A strict-correlation bound on the ground state of six electrons hopping on 11 sites in a row

A finite lattice model has six spin-polarized electrons, at most one per site. The sites are at A 0, B 1, C 2, D 3, E 4, F 5, G 6, H 7, J 8, K 9, L 10. The Coulomb pair energy 100/r is rounded to w = 100, 50, 33, 25, 20, 17, 14, 13, 11, 10 at distances r = 1, 2, 3, 4, 5, 6, 7, 8, 9, 10. A trap 30r² around F gives the rounded site energies v = A 750, B 480, C 270, D 120, E 30, F 0, G 30, H 120, J 270, K 480, L 750. With n_i counting the particles on site i, the Hamiltonian is Ĥ = T + Σ v_i n_i + W, where W is the total repulsion and T hops with amplitude −t = −10 along the bonds AB, BC, CD, DE, EF, FG, GH, HJ, JK, KL. E₀ is its lowest eigenvalue.

Bounds are rounded outwards (lower ones down, upper ones up). Gaps come from the printed numbers.

The pair energies are
    B   C   D   E   F   G   H   J   K   L
A 100  50  33  25  20  17  14  13  11  10
B     100  50  33  25  20  17  14  13  11
C         100  50  33  25  20  17  14  13
D             100  50  33  25  20  17  14
E                 100  50  33  25  20  17
F                     100  50  33  25  20
G                         100  50  33  25
H                             100  50  33
J                                 100  50
K                                     100

Upper bounds. Without hopping, a best configuration (list of occupied sites) is CDEFGH, with repulsion 869 and site energy 570, so E₀ ≤ 1439. A trial vector from diagonalizing 462 states gives E₀ ≤ 1436.726965, with ⟨n⟩ = A 2×10⁻⁶, B 0.003, C 0.51, D 0.99, E 1.00, F 1.00, G 1.00, H 0.99, J 0.51, K 0.003, L 2×10⁻⁶ (rounding makes them total 6.01). Gaps are relative to the 2.273035 that hopping gains.

Lower bounds. For any potential u, Ĥ = (T + Σ (v_i + u_i) n_i) + (W − Σ u_i n_i). The first part describes free fermions, and is at least the sum of its lowest filled levels, which are rounded down here. The second is classical, and is at least its minimum over the 462 configurations.
1. Take u = 0. The filled levels sum to −5.726012 + 28.897312 + 34.602986 + 120.435899 + 120.456231 + 270.190574 = 568.856990. The classical minimum is 437, at ACEGJL. So E₀ ≥ 1005.856990 (gap 18956%).
2. Take u = −v, which leaves bare hopping. The filled levels sum to −19.318517 − 17.320509 − 14.142136 − 10.000000 − 5.176381 + 0.000000 = −65.957543. The classical minimum is 869 + 570 = 1439, at CDEFGH (tied with DEFGHJ). So E₀ ≥ 1373.042457 (gap 2802%).
3. Take the mean field of the trial occupations, Σ_{j≠i} w_ij ⟨n_j⟩, rounded and shifted: u = (0, 62, 95, 128, 179, 192, 179, 128, 95, 62, 0). The filled levels sum to 183.606281 + 206.550077 + 214.731186 + 249.594313 + 249.806888 + 365.290525 = 1469.579270. The classical minimum is 594 − 738 = −144, at BDEGHK. So E₀ ≥ 1325.579270 (gap 4890%).
4. Maximize over u, which is Kohn–Sham theory with the strictly correlated functional, and round: u = (0, 36, 119, 202, 232, 240, 232, 202, 119, 36, 0). The filled levels sum to 232.859762 + 260.356973 + 267.430490 + 322.154737 + 322.221278 + 389.700856 = 1794.724096. The classical minimum is 750 − 1108 = −358, at ADEFGH (tied with 12 others). So E₀ ≥ 1436.724096 (gap 0.13%).

Before u is rounded, mixtures of the free ground states and of the classical minima share one density, A ≈0, B 0.003, C 0.51, D 0.99, E 1.00, F 1.00, G 1.00, H 0.99, J 0.51, K 0.003, L ≈0 (uncertified; rounding makes them total 6.01). The gap of 0.002869 has two sources: the trial vector lies 0.000579 above step 4's sum of levels and 0.002290 above its classical minimum. Six of the vector's likeliest configurations are
configuration | repulsion W | Σu | W − Σu above its minimum | probability
CDEFGH | 869 | 1227 | 0 | 0.4861
DEFGHJ | 869 | 1227 | 0 | 0.4861
CDEFGJ | 786 | 1144 | 0 | 0.0107
CEFGHJ | 786 | 1144 | 0 | 0.0107
BDEFGH | 786 | 1144 | 0 | 0.0030
DEFGHK | 786 | 1144 | 0 | 0.0030

Changing the hopping, with u optimized anew and each gap relative to that hopping's gain:
t | E₀ ≥, with u = 0 | E₀ ≥, best u | E₀ ≤ | gap
2 | 1006.9 | 1438.9088068 | 1438.9088139 | 0.0078%
5 | 1006.7 | 1438.430274 | 1438.430457 | 0.032%
10 | 1005.8 | 1436.724096 | 1436.726965 | 0.13%
20 | 1002.4 | 1429.9381 | 1429.9814 | 0.48%
50 | 978.2 | 1383.13 | 1384.43 | 2.4%
200 | 515.1 | 731.03 | 751.39 | 3.0%